Is Seidl's plan optimal for three electrons with a softened Coulomb repulsion?

On a continuous line, the unit cells from x = 0 to 12 have constant densities ρ = A 0.15, B 0.1, C 0.15, D 0.3, E 0.4, F 0.45, G 0.35, H 0.2, J 0.1, K 0.15, L 0.25, M 0.4. Pairs at distance d repel with w = 1/√(d² + 49). V is the least mean repulsion of any plan, a joint distribution of the 3 positions with density ρ.

Bounds on V are rounded outwards (lower ones down, upper ones up), and percentages come from the printed numbers. Numbers after “at least” are rounded down, and those after “within” up, as is the constant κ.

With ∫xρ = 19.2 and ∫x²ρ = 154.10, the mean d² of a pair is at most (154.10 − 368.64/3) ≈ 31.2, which would need a fixed centre of mass. As w is falling and convex in d², V ≥ 0.334.

The running totals of ρ are 0.15, 0.25, 0.4, 0.7, 1.1, 1.55, 1.9, 2.1, 2.2, 2.35, 2.6, 3. Seidl's plan puts particles where they reach t, t + 1 and t + 2, for t uniform in (0, 1), moving linearly through
t | positions | repulsion, at the unrounded positions
0 | 0, 4.75, 7.5 | 0.349
0.1 | 0.67, 5, 8 | 0.351
0.15 | 1, 5.11, 8.5 | 0.349
0.2 | 1.5, 5.22, 9 | 0.349
0.25 | 2, 5.33, 9.33 | 0.352
0.35 | 2.67, 5.56, 10 | 0.351
0.4 | 3, 5.67, 10.2 | 0.353
0.55 | 3.5, 6, 10.8 | 0.351
0.6 | 3.67, 6.14, 11 | 0.351
0.7 | 4, 6.43, 11.25 | 0.352
0.9 | 4.5, 7, 11.75 | 0.352
1 | 4.75, 7.5, 12 | 0.352
Integrating over t gives V ≤ 0.35135868. The plan would be optimal if w were convex in d, but w is concave below d ≈ 4.95. The tangent at d = 8.91 stays under w down to 0, and using it on that stretch makes w convex and gives V ≥ 0.33890443. The two differ because neighbours come within 2.43.

A plan on cell centres becomes a continuous one, with the same distances, when all particles slide together across their cells. This one gives V ≤ 0.34871:
probability | cells | d | repulsion, rounded
0.05 | AGJ | 6, 8, 2 | 0.108465 + 0.094072 + 0.137361 = 0.339898
0.1 | AHH | 7, 7, 0 | 0.101015 + 0.101015 + 0.142857 = 0.344887
0.05 | BGJ | 5, 7, 2 | 0.116248 + 0.101015 + 0.137361 = 0.354624
0.05 | BGK | 5, 8, 3 | 0.116248 + 0.094072 + 0.131306 = 0.341626
0.1 | CGK | 4, 7, 3 | 0.124035 + 0.101015 + 0.131306 = 0.356356
0.05 | CGL | 4, 8, 4 | 0.124035 + 0.094072 + 0.124035 = 0.342142
0.2 | DFL | 2, 7, 5 | 0.137361 + 0.101015 + 0.116248 = 0.354624
0.05 | DFM | 2, 8, 6 | 0.137361 + 0.094072 + 0.108465 = 0.339898
0.05 | DGM | 3, 8, 5 | 0.131306 + 0.094072 + 0.116248 = 0.341626
0.1 | EEM | 0, 7, 7 | 0.142857 + 0.101015 + 0.101015 = 0.344887
0.2 | EFM | 1, 7, 6 | 0.141421 + 0.101015 + 0.108465 = 0.350901

For a lower bound, take any plan and round each coordinate up or down at random, independently and without bias, to a mesh of spacing h. That adds a variance of h²/6 on average, so if w″ ≤ κ the repulsion rises by at most κh²/6 for each pair, or κh²/2 in all. Here w″ peaks at d² = 73.5, and κ = 0.000591 suffices. Whatever the plan, each cell's weight goes equally to its ends, giving node occupations m. So for any potential u on the nodes, the rounded plan costs at least the mesh bound, Σmu + min(repulsion − Σu), minimized over all their configurations. For h = 1, with an optimal u rounded:
x = 0, 1, 2, 3, 4, 5, 6, 7, 8, 9, 10, 11, 12: m = 0.075, 0.125, 0.125, 0.225, 0.35, 0.425, 0.4, 0.275, 0.15, 0.125, 0.2, 0.325, 0.2; u = 0, 0.01439, 0.02912, 0.04333, 0.05633, 0.06504, 0.06876, 0.06825, 0.06223, 0.05123, 0.03823, 0.0235, 0.00878
Rounded down, Σmu is 0.141596 and the minimum is 0.206023, with particles at 2, 7 and 9.

Finer meshes, with upper bounds from sliding plans across cells of side h (the best of which stands for V in gap/V), give
h | nodes | mesh bound | κh²/2, rounded up | V ≥ | V ≤ | gap/V | time
1 | 13 | 0.34761 | 0.00030 | 0.34731 | 0.34871 | 0.40% | 0.02 s
1/2 | 25 | 0.34796 | 0.00008 | 0.34788 | 0.34825 | 0.11% | 0.02 s
1/4 | 49 | 0.348077 | 0.000019 | 0.348058 | 0.348148 | 0.026% | 0.03 s
1/8 | 97 | 0.3481068 | 0.0000047 | 0.3481021 | 0.3481236 | 0.0062% | 0.1 s
1/16 | 193 | 0.3481131 | 0.0000012 | 0.3481119 | 0.3481174 | 0.0016% | 0.6 s
1/32 | 385 | 0.34811469 | 0.00000029 | 0.34811440 | 0.34811577 | 0.00039% | 3 s

In the finest mesh plan, particles come as close as 0.031, and the centre of mass has variance 0.43, against 1.3 in Seidl's. A particle's mean distance to its nearest neighbour, by its cell, is (uncertified)
cell | A | B | C | D | E | F | G | H | J | K | L | M
Seidl's plan | 4.44 | 3.72 | 3.00 | 2.52 | 2.61 | 3.01 | 2.46 | 2.75 | 3.39 | 4.11 | 4.66 | 4.76
mesh plan | 6.64 | 5.21 | 3.86 | 2.28 | 0.61 | 1.62 | 2.66 | 0.50 | 1.64 | 3.00 | 4.54 | 6.28

The best of these bounds are 0.34811440 ≤ V ≤ 0.34811577, so Seidl's plan is too high by at least 0.93%. Changing the range in w = 1/√(d² + s), and taking the better of the mesh h = 1/16 and the bounds from Seidl's plan:
s | V ≥ | V ≤ | Seidl's plan | which is
4 | 0.628304 | 0.628340 | 0.628340 | within 0.0058%, but not proved optimal
16 | 0.489935 | 0.489955 | 0.490898 | too high by at least 0.19%
121 | 0.246098 | 0.246102 | 0.247836 | too high by at least 0.70%
441 | 0.138265 | 0.138267 | 0.138713 | too high by at least 0.32%